An entropy bound for a polygonal well

A particle in the plane has H = −∇² + N (ħ²/2m = 1), where N = max[|y − 3x|, |−2x − 2y|, |2x − 2y|]. Enclose its lowest energy E₀.

Bounds are rounded outwards (lower ones down, upper ones up). Percentage gaps come from the rounded numbers as printed.

Cut the polygon N ≤ 1 into triangles from the origin, which come in opposite pairs. Half of the polygon's sides are
  y − 3x = 1 from (−1/4, 1/4) to (−3/8, −1/8): area 1/16, |∇N|² = 10
  −2x − 2y = 1 from (−3/8, −1/8) to (0, −1/2): area 3/32, |∇N|² = 8
  2x − 2y = 1 from (0, −1/2) to (1/4, −1/4): area 1/16, |∇N|² = 8
So its area is A = 2(1/16 + 3/32 + 1/16) = 7/16, and |∇N|² has the mean μ = 2(5/8 + 3/4 + 1/2)/(7/16) = 60/7.

The logarithmic Sobolev inequality and Gibbs's principle give βE₀ ≥ 2 + ln(πβ/Z) for every β > 0, where Z = ∫exp(−βN) = 2A/β². The best β makes the right side 3. The logarithmic Sobolev bound is E₀ ≥ 3(π/(2eA))^(1/3) = 3(8π/(7e))^(1/3) > 3.291.

The state exp(−aN²/2) has the energy μa + √(π/(4a)). The best width of the trial state gives E₀ ≤ 3(πμ/16)^(1/3) = 3(15π/28)^(1/3) < 3.569.

So 3.291 ≤ E₀ ≤ 3.569, a gap of 7.8% of the upper bound. A grid gives about 3.38 (uncertified).